Band minimum with Rashba spin–orbit coupling, in a hexagonal lattice with plane group p3m1

A spin-½ particle in the infinite plane has H = p² + p₁σy − p₂σx + V, where p₁ and p₂ are the components of −i∇ along ∇x and across it (on the side of ∇y), and

V = −0.2 C₁ + 0.1 C₂ − 0.05 C₃
C₁ = cos x + cos y + cos(x − y)
C₂ = sin x − sin y − sin(x − y)
C₃ = sin(3x − 2y) − sin(3x − y) + sin(2x − 3y) − sin(2x + y) − sin(x − 3y) + sin(x + 2y)

The coordinates are the phases bᵢ·r of the cell's reciprocal basis, so ∇² = ∂x² + ∂x∂y + ∂y², with energies in units of ħ²b₁²/2m. Reciprocal vectors G = (h, j) have integer entries, and |G|² = h² + hj + j². Bound its least energy E₁ over all Bloch vectors.

Bounds are rounded outwards (lower ones down, upper ones up), and squared distances are rounded up. Percentages come from the printed numbers.

Term by term V ≥ −(0.2×3 + 0.1×3 + 0.05×6) = −1.2, and subdividing the cell proves V ≥ v = −0.601. First bound E₀, the least energy of p² + V, whose eigenfunction is positive and so fully symmetric.

function | t = p² | mean square
f₁ = 1 | 0 | 1
f₂ = cos x + cos y + cos(x − y) | 1 | 3/2
f₃ = sin x − sin y − sin(x − y) | 1 | 3/2
f₄ = cos(2x − y) + cos(x − 2y) + cos(x + y) | 3 | 3/2
f₅ = cos 2x + cos 2y + cos(2x − 2y) | 4 | 3/2
f₆ = sin 2x − sin 2y − sin(2x − 2y) | 4 | 3/2
f₇ = sin(3x − 2y) − sin(3x − y) + sin(2x − 3y) − sin(2x + y) − sin(x − 3y) + sin(x + 2y) | 7 | 3
f₈ = sin 3x − sin 3y − sin(3x − 3y) | 9 | 3/2
f₉ = sin(4x − 3y) − sin(4x − y) + sin(3x − 4y) − sin(3x + y) − sin(x − 4y) + sin(x + 3y) | 13 | 3

C₁f₁ = f₂
C₂f₁ = f₃
C₃f₁ = f₇
Vf₁ = −0.2 f₂ + 0.1 f₃ − 0.05 f₇
C₁f₂ = (3/2) f₁ + f₂ + f₄ + (1/2) f₅
C₂f₂ = −f₃ + (1/2) f₆
C₃f₂ = −f₆ − (1/2) f₇ − f₈ + (1/2) f₉
Vf₂ = −0.3 f₁ − 0.2 f₂ − 0.1 f₃ − 0.2 f₄ − 0.1 f₅ + 0.1 f₆ + 0.025 f₇ + 0.05 f₈ − 0.025 f₉

Orthogonal to f₁ and f₂, p² + V ≥ t + v ≥ 1 − 0.601 = 0.399. So E = −0.089 is a lower bound if the Schur complement of p² + V − E on f₁ and f₂ is nonnegative. Each other function lowers that by at most the product of its couplings over t + v − E, which leaves [[a, b], [b, c]], with
a = 0.089 − 0.015/0.488 − 0.0075/6.488 ≥ 0.0571
c = 1.3335 − 0.015/0.488 − 0.06/2.488 − 0.03/3.488 − 0.001875/6.488 − 0.00375/8.488 − 0.001875/12.488 ≥ 1.2691
|b| = |−0.3 + 0.015/0.488 + 0.00375/6.488| ≤ 0.2687
As a > 0 and ac ≥ b², E₀ ≥ −0.089. From above, f₁ + u f₂ has energy (−0.6 u + 1.2 u²)/(1 + 1.5 u²), and u = 0.23 gives E₀ ≤ −0.069. More functions give −0.0782 ≤ E₀ ≤ −0.0781.

Without V the least energy is min [p² − |p|] = −0.25, so E₁ ≥ −0.851. Multiplying the minimizing spinor plane wave by that eigenfunction gives E₁ ≤ E₀ − 0.25 ≤ −0.328. Completing squares, H = (p₁ + 0.5σy)² + (p₂ − 0.5σx)² − 0.5 + V. A gauge field, even a matrix one, can't bring the kinetic energy below that of the spinor's modulus, so this diamagnetic inequality gives E₁ ≥ E₀ − 0.5 ≥ −0.579. Or give a share s of p² to the spin terms and the rest to V, and add the two parts' least energies. These rows include the best of s = 0.1, 0.2, …, 0.9:

s | spin part ≥ | lattice part ≥ | E₁ ≥
0.5 | −0.500 | −0.153 | −0.653
0.7 | −0.358 | −0.227 | −0.585
0.9 | −0.278 | −0.374 | −0.652

V's symmetries, with the spin turned to match, and time reversal leave 1/12 of the zone, a triangle with corners Γ = (0, 0), M = (1/2, 0) and K = (1/3, 1/3). Keep 146 spinor waves, and use H ≥ p² − |p| − 0.601 on the rest, with |p| ≥ |G| − max |k|, in a Schur complement at energy 0.4, to get a lower matrix. Cut the domain into cells, and let μ be the lower matrix's least eigenvalue at k, which is at most the lowest band there. For any point c, μ − |k − c|² is concave in k, so its least value at the corners bounds the whole cell. With rounded entries, eight triangles give E₁ ≥ −0.409:

corners | μ there | c | squared distance to c | least difference
Γ, (1/4, 0), (1/6, 1/6) | −0.296, −0.351, −0.365 | (0.17, 0.14) | 0.073, 0.015, 0.001 | −0.369
(1/6, 1/6), (1/3, 1/12), (1/4, 1/4) | −0.365, −0.382, −0.396 | (0.26, 0.22) | 0.017, 0.015, 0.001 | −0.397
(1/4, 0), M, (1/6, 1/6) | −0.351, −0.386, −0.365 | (0.38, 0.06) | 0.029, 0.011, 0.035 | −0.400
(1/4, 1/4), (1/3, 1/12), (1/3, 5/24) | −0.396, −0.382, −0.399 | (0.32, 0.22) | 0.004, 0.018, 0.001 | −0.400
(1/4, 1/4), (1/3, 5/24), K | −0.396, −0.399, −0.406 | (0.32, 0.31) | 0.013, 0.010, 0.002 | −0.409
(1/3, 1/12), (5/12, 1/6), (1/3, 5/24) | −0.382, −0.399, −0.399 | (0.38, 0.19) | 0.019, 0.002, 0.002 | −0.401
(1/3, 1/12), M, (5/12, 1/6) | −0.382, −0.386, −0.399 | (0.43, 0.14) | 0.019, 0.015, 0.001 | −0.401
(1/3, 5/24), (5/12, 1/6), K | −0.399, −0.399, −0.406 | (0.36, 0.28) | 0.008, 0.010, 0.003 | −0.409

Ritz's value at K gives E₁ ≤ −0.405502. The slack is the distance to the best upper bound, as a share of E₀ − E₁ ≈ 0.327. Now bisect the worst cell repeatedly, each half keeping its parent's bound if that is better. Here the corner values and distances aren't rounded.

method | E₁ ≥ | slack | time
diamagnetic | −0.579 | 53% | –
sharing, s = 0.7 | −0.585 | 55% | –
one triangle | −0.444 | 12% | 21 ms
eight triangles | −0.4078 | 0.70% | 0.2 s
30 triangles | −0.405505 | 0.00092% | 0.9 s

So −0.405505 ≤ E₁ ≤ −0.405502. At Γ the band is at least −0.296, so the minimum isn't there. The spin terms gain between 1.30 and 1.31 times what they do without V. At other couplings:

spin–orbit terms times | E₀ − E₁ | without V | a near-best k
0.5 | [0.074, 0.075] | 0.063 | (0.15, 0.15)
1 | [0.327, 0.328] | 0.250 | (0.33, 0.33)
1.5 | [0.686, 0.687] | 0.563 | (0.15, 0.15)